Casimir inequalities for a spin-(1, ½, ½) Heisenberg strip with three sites and one pentagon per cell

Each cell n ∈ ℤ has spins aₙ, bₙ and cₙ of lengths 1, ½ and ½ (ħ = 1), and

H = Σₙ [2 (aₙ·cₙ + bₙ·aₙ₊₁ + cₙ·bₙ₊₁) + aₙ·aₙ₊₁].

Bound the ground-state energy per cell, e, in exact rationals by adding angular momenta.

Bounds and percentage ranges are rounded outwards (lower ends down, upper ends up), but a fraction's decimal after ≈ is rounded to the nearest. The gap and percentages come from the printed bounds.

Averaged over n, let x = ⟨aₙ·cₙ + bₙ·aₙ₊₁⟩/2, y = ⟨aₙ·aₙ₊₁⟩ and z = ⟨cₙ·bₙ₊₁⟩, so that e = 4x + y + 2z. A block here is two groups of spins, with one coupling inside each and one between them. The pairs in a group of total length A add up to [A(A + 1) − Σs(s + 1)]/2, and groups of lengths A ≥ B have a scalar product in [−B(A + 1), AB]. A block's lowest level, averaged over its images under the lattice's symmetries, is a linear inequality on the means, and a linear program combines these.

Single bonds give x ≥ −1, y ≥ −2 and z ≥ −3/4, so e ≥ −4 − 2 − 3/2 = −15/2 = −7.5.

Blocks of three spins:
- c₁·(a₁ + b₂) ≥ −½×(3/2 + 1), so x + z ≥ −5/4 (the last optimum had −7/4).
- a₂·(a₁ + a₃) ≥ −1×(2 + 1), so y ≥ −3/2 (was −2).
Then e = 2x + 2(x + z) + y ≥ −2 − 5/2 − 3/2 = −6. An optimal point is x = −1, y = −3/2, z = −1/4.

Blocks of four spins:
- a₂·(a₁ + b₁ + c₂) ≥ −1×(2 + 1), so 2x + y ≥ −3 (was −7/2).
Then e = (2x + y) + 2(x + z) ≥ −3 − 5/2 = −11/2 = −5.5. An optimal point is x = −5/6, y = −4/3, z = −5/12. Such blocks of five or six gain nothing in x, y and z alone.

Bring in the uncoupled p = ⟨aₙ·bₙ + cₙ·aₙ₊₁⟩/2 and q = ⟨bₙ·cₙ₊₁⟩, which must cancel in the end:
- a₂·(a₁ + b₁ + c₂ + a₃) ≥ −1×(3 + 1), so x + y ≥ −2 (was −13/6).
- With b₁ + a₂ of length ½ or 3/2, 3 (a₁ + c₂)·(b₁ + a₂) + 5 b₁·a₂ is at least −15/4 − 5 = −35/4 or −45/4 + 5/2 = −35/4, so 8x + 3y + 3p + 3q ≥ −35/4.
- With c₁ + b₂ of length 0 or 1, −a₂·(c₁ + b₂) + c₁·b₂ is at least 0 − 3/4 = −3/4 or −1 + 1/4 = −3/4, so z − 2p ≥ −3/4.
- b₁·c₂ ≤ ½×½, so q ≤ 1/4.
Then e = (1/7)(x + y) + (2/7)(8x + 3y + 3p + 3q) + (11/7)(x + z) + (3/7)(z − 2p) − (6/7)q ≥ −2/7 − 5/2 − 55/28 − 9/28 − 3/14 = −37/7 ≈ −5.2857. An optimal point is x = −11/14, y = −17/14, z = −13/28, p = 1/7, q = 1/4.

Bring in the uncoupled r = ⟨aₙ·bₙ₊₁ + cₙ·aₙ₊₂⟩/2, which must cancel in the end:
- With a₁ + b₂ of length ½ or 3/2, 3 c₁·(a₁ + b₂) + a₁·b₂ is at least −9/4 − 1 = −13/4 or −15/4 + 1/2 = −13/4, so 3x + 3z + r ≥ −13/4.
- With a₁ + a₂ of length 0, 1 or 2, −4 b₂·(a₁ + a₂) + a₁·a₂ is at least 0 − 2 = −2, −2 − 1 = −3 or −4 + 1 = −3, so y − 4p − 4r ≥ −3.
- With a₁ + a₂ of length 0, 1 or 2, −2 b₂·(a₁ + a₂) + a₁·a₂ is at least 0 − 2 = −2, −1 − 1 = −2 or −2 + 1 = −1, so y − 2p − 2r ≥ −2.
Then e = (8/31)(8x + 3y + 3p + 3q) + (20/31)(3x + 3z + r) + (3/31)(y − 4p − 4r) + (4/31)(y − 2p − 2r) + (2/31)(z − 2p) − (24/31)q ≥ −70/31 − 65/31 − 9/31 − 8/31 − 3/62 − 6/31 = −319/62 ≈ −5.1452. An optimal point is x = −28/31, y = −1, z = −33/124, p = 15/62, q = 1/4, r = 8/31.

All two-group blocks of up to six among seven consecutive spins (ordered a₁, b₁, c₁, a₂, …), with 12 unknowns, give e ≥ −5.0300 from 12 inequalities, a separate certificate that is not printed. The uncoupled p, q and r were picked with hindsight, by trying subsets of the means in this program's certificate.

From above, take products of blocks in which two groups at full length are coupled to their least total spin. The projection theorem gives the moments, and a bond between blocks has their product. Periods of 1, 2 and 3 cells were searched.
- Single spins, repeated every two cells: point a₁, b₁, c₂ up and c₁, a₂, b₂ down. Then x = −1/2, y = −1 and z = 1/4, so e ≤ −5/2 = −2.5.
- Pairs, repeated every three cells: couple a₂ with b₁ to total spin ½, pointing down, so that ⟨b₁·a₂⟩ = −1, ⟨aᶻ₂⟩ = −2/3 and ⟨bᶻ₁⟩ = 1/6; likewise a₃ with c₃, pointing down; point a₁, b₂, c₂ up and c₁, b₃ down. Then x = (−2×1/2 − 2×1/3 − 2×1)/6 = −11/18, y = (−2×2/3 + 4/9)/3 = −8/27 and z = (−2×1/4 + 1/36)/3 = −17/108, so e ≤ −55/18 ≈ −3.0556.
- Up to five spins, repeated every cell: couple b₁ + c₂ (spin 1) with a₂ to a singlet, so that, for example, ⟨b₁·a₂⟩ = −1. Then x = −1, y = 0 and z = 0, so e ≤ −4.

Numerically, weighted clusters of 10 spins certify e ≥ −4.581 (0.3 s for the best cluster tried), and a matrix-product state of bond dimension 32 certifies e ≤ −4.414 (2 s). The gap between the rational bounds −5.0300 (from all two-group blocks) and −4 is 1.03, about 23% of |e| ≈ 4.414. By the numerical bounds, the rational lower bound's own error is 43 to 60% of that gap.

The matrix-product state has x = −0.8976, y = −0.4927, z = −0.1658, p = 0.1668, q = 0.2283 and r = 0.1539 (uncertified). Its excess over −319/62 is the sum of each inequality's slack times its multiplier:

inequality | slack | multiplier | product
8x + 3y + 3p + 3q ≥ −35/4 | 1.2764 | 8/31 | 0.3294
3x + 3z + r ≥ −13/4 | 0.2137 | 20/31 | 0.1379
y − 4p − 4r ≥ −3 | 1.2245 | 3/31 | 0.1185
y − 2p − 2r ≥ −2 | 0.8659 | 4/31 | 0.1117
z − 2p ≥ −3/4 | 0.2506 | 2/31 | 0.0162
q ≤ 1/4 | 0.0217 | 24/31 | 0.0168

These products, from the rounded means, add up to 0.7305.

With coupling J on the x and z bonds, e = 2Jx + y + Jz. Leaving out the uncoupled pairs, the inequalities above give:

J | optimal x, y, z | e ≥
0 to 1 | −1/2, −3/2, −3/4 | −3/2 − (7/4)J
1 to 4 | −1, −1, −1/4 | −1 − (9/4)J